Proving Temple's hypothesis for ¹Σ⁺, ³Σ⁺ and ³Π in BeLiH⁶⁺ (line, R = 1.5 bohr)

Two electrons move in the continuum around fixed nuclei: Li, Be and H lie on a line in that order, with spacing R, where R = 1.5. In atomic units Ĥ = h₁ + h₂ + 1/r₁₂, with h = −∇²/2 − 3/r_Li − 4/r_Be − 1/r_H. Energies omit the nuclear repulsion, 4/1.5 + 12/1.5 + 3/3 ≈ 11.667. The point group is C∞v, of whose rotations about the z axis only multiples of 45° are used to sort the states. In each of the sectors ¹Σ⁺ (totally symmetric), ³Σ⁺ and ³Π (transforming like x), the levels are E₀ ≤ E₁ ≤ …, with each multiplet counted once. How much repulsion must a bound on E₁ keep for Temple's inequality to bound E₀?

Bounds are rounded outwards (lower ones and ρ down, upper ones up). Gaps and widths come from the printed numbers, and the gaps are rounded up.

For a normalized ψ of K symmetrized correlated Gaussians, λ = ⟨Ĥ⟩ is an upper bound and r = (Ĥ − λ)ψ is the residual. If λ < ρ ≤ E₁, then (Ĥ − E₀)(Ĥ − ρ) ≥ 0, which gives Temple's E₀ ≥ λ − ‖r‖²/(ρ − λ). Even with half its kinetic energy, h is certified to stay above −21. So with T the electrons' kinetic energy and any s > 0, Ĥ + c ≥ (T + s)/2 for c = 42 + s/2. Dividing the product by Ĥ + c discounts the residual's short wavelengths, and gives the weighted bound E₀ ≥ λ − μ(ρ + c)/(ρ − λ) for a certified μ ≥ 2⟨r|(T + s)⁻¹|r⟩. Both norms are rounded up far enough to cover the rounding of λ.

The states of h below −1.44 are counted by the eigenvalues above 1 of its Birman–Schwinger kernel. Expanding that in 1950 Sturmians, with a bound on the rest, shows that eigenvalue number 32 is at most 0.987, so there are only 31: 11×σ + 6×π + 3×δ + φ. Gaussian orbitals |i⟩ approximate those, and 5×σ + 2×π more, marked °, allow for correlation. Bounds on their residuals prove h ≥ Σ eᵢ|i⟩⟨i| − 1.44(1 − P), where P projects on all 40. These are the main ones used below, with their radius about the centre of charge, their mean inverse distance from each kind of centre (which shows where they sit) and their e:

orbital | √⟨r²⟩ | ⟨1/r_Li⟩ | ⟨1/r_Be⟩ | ⟨1/r_H⟩ | e
1σ | 0.564 | 0.68 | 3.98 | 0.66 | −10.691
2σ | 1.18 | 2.96 | 0.76 | 0.35 | −7.545
3σ | 1.39 | 0.76 | 1.09 | 1.00 | −4.434
1π | 1.20 | 0.71 | 1.07 | 0.52 | −4.427
4σ | 1.4 | 0.85 | 1.19 | 0.61 | −4.130
2π | 1.7 | 0.82 | 0.72 | 0.47 | −3.248
5σ | 2.1 | 0.81 | 0.56 | 0.51 | −3.155
6σ | 2.2 | 0.62 | 0.65 | 0.88 | −2.655
3π | 2.4 | 0.44 | 0.61 | 0.48 | −2.443
7σ | 2.7 | 0.39 | 0.59 | 0.55 | −2.264
5π | 3.1 | 0.46 | 0.43 | 0.32 | −1.854
7π° | 2.0 | 1.45 | 0.63 | 0.35 | −0.872
14σ° | 2.1 | 1.10 | 1.13 | 0.46 | −0.623
8π° | 1.8 | 0.58 | 1.86 | 0.55 | −0.388

Without repulsion a configuration has its bare energy, the sum of its e. A state with an electron outside P is only known to lie above −10.691 − 1.44 = −12.131, a ceiling on every bound from these orbitals. Bazley's projection restores part of the repulsion: by Cauchy–Schwarz, 1/r₁₂ is at least the operator that is (Q r₁₂ Q)⁻¹ on a set Q of configurations and 0 elsewhere, so that replacement lowers every level. A bound is set either by an eigenvalue of the matrix inside Q or by something left outside. Q starts from the lowest two configurations. Each later step adds the lowest one outside if that holds the bound down, and otherwise the one that gains most at that step. The first few give a certificate: with their bare energies D on a diagonal and a rounded matrix M ≥ Q r₁₂ Q, completing squares in D + M⁻¹ − x leaves as many negative ones as there are eigenvalues below x. That is done with the exact M⁻¹ and shown rounded, without terms under 0.0005, and rounding M and x can leave it a little below the table's row for the same configurations. The conclusions use each table's last row, and not these short certificates. Each table also shows how far below λ the two bounds on E₀ fall with that ρ, rounded up.

¹Σ⁺ has 16·17/2 (σ⊗σ) + 8·9/2 (π⊗π) + 3·4/2 (δ⊗δ) + 1·2/2 (φ⊗φ) = 179 configurations. With K = 256 (52 s), λ = −19.0514058, ‖r‖² = 1.01, s = 10, c = 47 and μ = 2.00×10⁻⁶.

added to Q | its bare energy | ρ set by | ρ | ρ − λ | Temple gap | weighted gap
nothing |  | 1σ 2σ | −18.236 | 0.8154058 | 1.24 | 0.0000706
(1σ)² | −10.691 − 10.691 = −21.382 | 1σ 2σ | −18.236 | 0.8154058 | 1.24 | 0.0000706
1σ 2σ | −10.691 − 7.545 = −18.236 | Q's matrix | −17.551 | 1.5004058 | 0.674 | 0.0000393
1σ 4σ | −10.691 − 4.130 = −14.821 | Q's matrix | −17.539 | 1.5124058 | 0.668 | 0.0000390
1σ 3σ | −10.691 − 4.434 = −15.125 | Q's matrix | −17.531 | 1.5204058 | 0.665 | 0.0000388
1σ 5σ | −10.691 − 3.155 = −13.846 | Q's matrix | −17.522 | 1.5294058 | 0.661 | 0.0000386
1σ 14σ° | −10.691 − 0.623 = −11.314 | Q's matrix | −17.517 | 1.5344058 | 0.659 | 0.0000385
all 179 |  | Q's matrix | −17.480 | 1.5714058 | 0.643 | 0.0000376

Dropping the repulsion already gives ρ > λ. For the first three, with x = −17.54:

rows of M | rows of M⁻¹, to four decimals | diagonal of D + M⁻¹ − x
0.554  −0.099  −0.158 | 1.8996  0.1495  0.2377 | −1.9424
−0.099  1.493  −0.148 | 0.1495  0.6889  0.0926 | −0.0071
−0.158  −0.148  1.356 | 0.2377  0.0926  0.7753 | 3.4943

The quadratic form is about 3.494(v₃ + 0.068v₁ + 0.027v₂)² − 1.959(v₁ − 0.073v₂)² + 0.0009v₂². Outside Q nothing is below 1σ 3σ at −15.125, so E₁ ≥ −17.54, against the table's −17.539.

³Σ⁺ has 16·15/2 (σ⊗σ) + 8·7/2 (π⊗π) + 3·2/2 (δ⊗δ) = 151 configurations. With K = 256 (50 s), λ = −17.5162910, ‖r‖² = 0.868, s = 10, c = 47 and μ = 2.82×10⁻⁶.

added to Q | its bare energy | ρ set by | ρ | ρ − λ | Temple gap | weighted gap
nothing |  | 1σ 3σ | −15.125 | 2.3912910 | 0.363 | 0.0000376
1σ 2σ | −10.691 − 7.545 = −18.236 | 1σ 3σ | −15.125 | 2.3912910 | 0.363 | 0.0000376
1σ 3σ | −10.691 − 4.434 = −15.125 | 1σ 4σ | −14.821 | 2.6952910 | 0.323 | 0.0000337
1σ 4σ | −10.691 − 4.130 = −14.821 | Q's matrix | −14.324 | 3.1922910 | 0.272 | 0.0000289
1σ 6σ | −10.691 − 2.655 = −13.346 | Q's matrix | −14.312 | 3.2042910 | 0.271 | 0.0000288
1σ 7σ | −10.691 − 2.264 = −12.955 | Q's matrix | −14.301 | 3.2152910 | 0.270 | 0.0000287
3σ 4σ | −4.434 − 4.130 = −8.564 | Q's matrix | −14.294 | 3.2222910 | 0.270 | 0.0000287
all 151 |  | Q's matrix | −14.238 | 3.2782910 | 0.265 | 0.0000282

Dropping the repulsion already gives ρ > λ. For the first three, with x = −14.325:

rows of M | rows of M⁻¹, to four decimals | diagonal of D + M⁻¹ − x
1.522  −0.138  −0.127 | 0.6692  0.0756  0.0637 | −3.2418
−0.138  1.258  −0.044 | 0.0756  0.8043  0.0325 | 0.0043
−0.127  −0.044  1.386 | 0.0637  0.0325  0.7284 | 0.2324

The quadratic form is about −3.242(v₁ − 0.023v₂ − 0.020v₃)² + 0.234(v₃ + 0.145v₂)² + 0.0012v₂². Outside Q nothing is below 1σ 5σ at −13.846, so E₁ ≥ −14.325, against the table's −14.324.

³Π has 16·8 (σ⊗π) + 8·3 (π⊗δ) + 3·1 (δ⊗φ) = 155 configurations. With K = 256 (64 s), λ = −14.206729, ‖r‖² = 1.39, s = 10, c = 47 and μ = 2.48×10⁻⁵. This ψ also reaches ³Φ, which Bazley's bound puts above −12.131.

added to Q | its bare energy | ρ set by | ρ | ρ − λ | Temple gap | weighted gap
nothing |  | 1σ 2π | −13.939 | 0.267729 | 5.20 | 0.003063
1σ 1π | −10.691 − 4.427 = −15.118 | 1σ 2π | −13.939 | 0.267729 | 5.20 | 0.003063
1σ 2π | −10.691 − 3.248 = −13.939 | Q's matrix | −13.338 | 0.868729 | 1.61 | 0.000961
1σ 5π | −10.691 − 1.854 = −12.545 | Q's matrix | −13.320 | 0.886729 | 1.57 | 0.000942
1σ 8π° | −10.691 − 0.388 = −11.079 | Q's matrix | −13.312 | 0.894729 | 1.56 | 0.000934
1σ 7π° | −10.691 − 0.872 = −11.563 | Q's matrix | −13.306 | 0.900729 | 1.55 | 0.000928
1π 4σ | −4.427 − 4.130 = −8.557 | Q's matrix | −13.305 | 0.901729 | 1.55 | 0.000927
all 155 |  | Q's matrix | −13.291 | 0.915729 | 1.52 | 0.000913

Dropping the repulsion already gives ρ > λ. For the first three, with x = −13.32:

rows of M | rows of M⁻¹, to four decimals | diagonal of D + M⁻¹ − x
1.246  −0.208  −0.033 | 0.8208  0.1054  0.0248 | −0.9772
−0.208  1.728  −0.461 | 0.1054  0.6166  0.0943 | −0.0024
−0.033  −0.461  3.051 | 0.0248  0.0943  0.3423 | 1.1173

The quadratic form is about 1.117(v₃ + 0.022v₁ + 0.084v₂)² − 0.978(v₁ − 0.106v₂)² + 0.0005v₂². Outside Q nothing is below 1σ 3π at −13.134, so E₁ ≥ −13.32.

Below, E₀ is enclosed by λ and the smallest gap. Separate Ritz calculations bound E₁ from above. The width of E₀'s enclosure is given relative to the ionization energy (the ion's ground energy, from a separate trial function, less this level's upper bound: −10.680 + 19.051 = 8.371 for ¹Σ⁺, −10.680 + 17.516 = 6.836 for ³Σ⁺, −10.680 + 14.206 = 3.526 for ³Π).

sector | leading configurations of E₀ → E₁ (uncertified) | E₀ | width | E₁ | E₁ − E₀
¹Σ⁺ | (1σ)² (96%) → 1σ 2σ (97%) | [−19.0514434, −19.0514058] | 0.00045% | [−17.48, −17.441] | [1.571, 1.611]
³Σ⁺ | 1σ 2σ (over 99%) → 1σ 3σ (93%) | [−17.5163192, −17.5162910] | 0.00041% | [−14.238, −14.205] | [3.278, 3.312]
³Π | 1σ 1π (96%) → 1σ 2π (96%) | [−14.207642, −14.206729] | 0.026% | [−13.291, −13.251] | [0.915, 0.957]

The second Ritz value of ψ's Gaussians, −14.159 in ³Σ⁺, is above E₁ and would be a false ρ. The lowest triplet is ³Σ⁺, as the same methods give ³Π ≥ −14.207642, ³Δ ≥ −12.792 and at least −12.131 in every other sector.